A Peierls distortion of the attractive Hubbard model on the stub chain at n = 1

Spin-½ electrons move on an infinite one-dimensional lattice with sites A, B, C, D, E and F in each cell. Each cell's bonds, with the far end's cell offset in brackets, are of two types:
  α (backbone): A–B, B–D, D–E, E–A(1), with t = 1
  β (stubs): A–C, D–F, with t = 1.5
Coordination numbers are 3 for A and D, 2 for B and E, and 1 for C and F.

  H = −Σ_bonds t T_ij + Σ_sites (U/2) q_i²,

with T_ij = Σ_σ (c†_iσ c_jσ + h.c.) and q_i = n_i − 1. Here U = −6. There is n = 1 electron per site, and e is the ground-state energy per site. A static distortion multiplies t by 1 + u on A–B and B–D, and by 1 − u on D–E and E–A(1), at an elastic cost Ku² per site, with |u| ≤ 1. For which K does the minimum of Φ = e(u) + Ku² provably lie at u ≠ 0, and where?

Bounds on e, Φ and |u| are rounded outwards (lower ones down, upper ones up), and the limits on K down. Gaps come from the printed numbers.

Lower bounds come from Anderson's argument. In a symmetry-averaged state equivalent terms have equal means, so one cell of H has the same mean as any cluster operator h with the same total coefficient for each type of term. That mean is at least the lowest level of h over all particle numbers. The equivalent sites are A ~ D, B ~ E and C ~ F. At u ≠ 0 only the symmetries that keep the distortion count, so some types split. The coefficients are optimized on the sites B0 D0 E0 F0, and then on B0 D0 E0 F0 A1 B1 C1, in 0.3 s a point. Sites are named by position, so B1 is site B of cell 1. Upper bounds are from matrix-product states of bond dimension up to 56. The gap between the two is given relative to the energy 0.564 that the undistorted trial state gains over uncorrelated sites, filled at random so as to minimize just the on-site terms. At u = 0 these have energy −3.000.

At u = 0, with sites numbered from 1 as listed, the coefficients on four sites round to
  h = −4(T_12 + T_23)/2 − 3 T_24 − 6 q_2² − 6(q_1² + q_3²)/2 − 6 q_4².
With 0, 1, 2, … electrons the lowest levels are about −18.00, −17.26, −21.757, −19.44, −21.757, −19.44, −21.757, −17.26, −18.00. The proved minimum gives e ≥ −21.7567/6 ≥ −3.627.

At u = 0.5, the coefficients on four sites round to
  h = −3 T_12 − T_23 − 3 T_24 − 6 q_2² − 3 q_1² − 6 q_4² − 3 q_3².
The levels are about −18.00, −17.55, −22.282, −19.80, −22.282, −19.80, −22.282, −17.55, −18.00. The proved minimum gives e ≥ −22.2824/6 ≥ −3.714.

The table's other lower bounds, including all those on 7 sites, come from separate certificates that are not shown. Unless stated otherwise, what follows uses the better lower bound in each row.
u | lower bound, 4 sites | lower bound, 7 sites | upper bound | gap
0 | −3.627 | −3.572 | −3.564 | 1.4%
0.1 | −3.630 | −3.606 | – | –
0.2 | −3.641 | −3.623 | −3.574 | 8.7%
0.3 | −3.659 | −3.646 | −3.585 | 11%
0.4 | −3.684 | −3.674 | −3.601 | 13%
0.5 | −3.714 | −3.708 | −3.622 | 15%
0.6 | −3.750 | −3.746 | −3.645 | 18%
0.8 | −3.835 | −3.834 | −3.702 | 23%
1 | −3.935 | −3.935 | – | –

The lattice distorts if some trial state has Φ below the lower bound at u = 0:
  u = 0.2: (−3.572 + 3.574)/0.2² proves it for K < 0.050
  u = 0.3: (−3.572 + 3.585)/0.3² proves it for K < 0.144
  u = 0.4: (−3.572 + 3.601)/0.4² proves it for K < 0.181
  u = 0.5: (−3.572 + 3.622)/0.5² proves it for K < 0.200
  u = 0.6: (−3.572 + 3.645)/0.6² proves it for K < 0.202
  u = 0.8: (−3.572 + 3.702)/0.8² proves it for K < 0.203
So u ≠ 0 for every K < 0.203. The bound from four sites would reach K < 0.117. If the trial energy at u = 0 were exact, the limit would be 0.250.

A symmetry reverses u, and e is concave in u since H is linear in it. So between grid points e lies above the chords of the lower bounds. At K = 0.16 the best trial state has Φ ≤ −3.702 + 0.16 × 0.8² ≤ −3.599.
range of u | slope of the chord | Φ is at least | verdict
0 to 0.1 | −0.34 | −3.605 | possible
0.1 to 0.2 | −0.17 | −3.617 | possible
0.2 to 0.3 | −0.23 | −3.632 | possible
0.3 to 0.4 | −0.28 | −3.649 | possible
0.4 to 0.5 | −0.34 | −3.668 | possible
0.5 to 0.6 | −0.38 | −3.689 | possible
0.6 to 0.8 | −0.44 | −3.732 | possible
0.8 to 1 | −0.505 | −3.775 | possible
Solving for the crossings, and rounding outwards, leaves 0.08 ≤ |u| ≤ 1.

At K = 0.11, u = 0.8 gives Φ ≤ −3.631, which leaves 0.26 ≤ |u| ≤ 1. At K = 0.3, u = 0 gives Φ ≤ −3.564, which leaves every u. At K = 1, u = 0 gives Φ ≤ −3.564, which leaves |u| ≤ 0.28.